Sums of squares for a spin-½ chain with XYY, YYX, XZ, ZX and X terms

Each site n ∈ ℤ has a spin ½, with Pauli matrices Xₙ, Yₙ, Zₙ, and

H = Σₙ [−XₙYₙ₊₁Yₙ₊₂ − YₙYₙ₊₁Xₙ₊₂ − XₙZₙ₊₁ − ZₙXₙ₊₁ + Xₙ].

Bound the ground-state energy per site, e, by writing H as a constant plus squares.

Bounds are rounded outwards (lower ones down, upper ones up), but values after ≈ are rounded to the nearest. Gaps come from the printed numbers.

Term by term, e ≥ −5. Anticommuting terms do better, with a term shared among its translates where that helps: (−X₁Y₂Y₃ − X₁Z₂ + X₂)² = 3 and (−0.5Y₁Y₂X₃ − 0.5Y₂Y₃X₄ − Z₃X₄)² = 1.5, so e ≥ −√3 − √1.5 ≥ −2.957.

A square A†A has a nonnegative mean, and a Pauli string's lies in [−1, 1]. Write ≃ for equality once summed over translates.
A = 7 + 3X₃ − 3X₁Z₂ − 3X₂Z₃ − 3X₁Y₂Y₃ − 3X₂Y₃Y₄ has A†A = 94 + 42X₃ − 42X₁Z₂ − 42X₂Z₃ − 42X₁Y₂Y₃ − 42X₂Y₃Y₄ ≃ 94 + 42X₁ − 84X₁Z₂ − 84X₁Y₂Y₃.
B = 7 + 3X₂ − 3Z₂X₃ − 3Z₃X₄ − 3Y₁Y₂X₃ − 3Y₂Y₃X₄ has B†B = 94 + 42X₂ − 42Z₂X₃ − 42Z₃X₄ − 42Y₁Y₂X₃ − 42Y₂Y₃X₄ ≃ 94 + 42X₁ − 84Z₁X₂ − 84Y₁Y₂X₃.
The summand of H is then ≃ (1/84) A†A + (1/84) B†B − 47/21, so e ≥ −47/21 ≈ −2.2381.

Matrix-product states of bond dimension χ give e ≤ −1.927 (χ = 2), −1.988 (χ = 4), −1.989 (χ = 8) and −1.990 (χ = 16 to 32). From its unrounded means, the best has ⟨A†A⟩ = 10.4 and ⟨B†B⟩ = 10.4. With their weights these contribute 0.124 + 0.124 = 0.248, which up to rounding is its excess over −47/21. The best product state found has −1.782, which puts the correlation energy at about 0.208. Gaps to −1.990 below are fractions of that.

A semidefinite program finds the best squares built from all strings, of limited length, in a window of sites, with leftover terms of H bounded by their size:

most factors | most sites spanned | window | strings | e ≥ | gap | time
1 | 1 | 4 | 13 | −4.189 | 11× | 0.02 s
1 | 1 | 12 | 37 | −4.185 | 11× | 0.03 s
2 | 2 | 4 | 40 | −2.195 | 99% | 0.03 s
2 | 2 | 10 | 112 | −2.136 | 70% | 0.4 s
2 | 3 | 6 | 100 | −2.041 | 25% | 0.2 s
3 | 3 | 4 | 112 | −2.078 | 42% | 0.2 s
3 | 3 | 6 | 208 | −2.013 | 11% | 3 s
2 | 3 | 10 | 184 | −2.026 | 17% | 2 s

So −2.013 ≤ e ≤ −1.990. The lower bound comes from the row (3, 3, 6), by a separate certificate that is not printed. The row (2, 3, 6) falls from −2.041 to −2.075 when the squares may not use Yₙ anywhere, −2.059 without XₙYₙ₊₁, −2.059 without YₙXₙ₊₁, −2.055 without Xₙ, −2.055 without Zₙ, −2.054 without YₙYₙ₊₁, −2.048 without ZₙYₙ₊₁ and −2.048 without YₙZₙ₊₁. Other strings, which it uses no more than these, were not tested.

uncertified mean | best row's optimum | trial state
XₙYₙ₊₁Yₙ₊₂ | 0.332 | 0.282
YₙYₙ₊₁Xₙ₊₂ | 0.332 | 0.282
XₙZₙ₊₁ | 0.373 | 0.368
ZₙXₙ₊₁ | 0.373 | 0.368
Xₙ | −0.602 | −0.690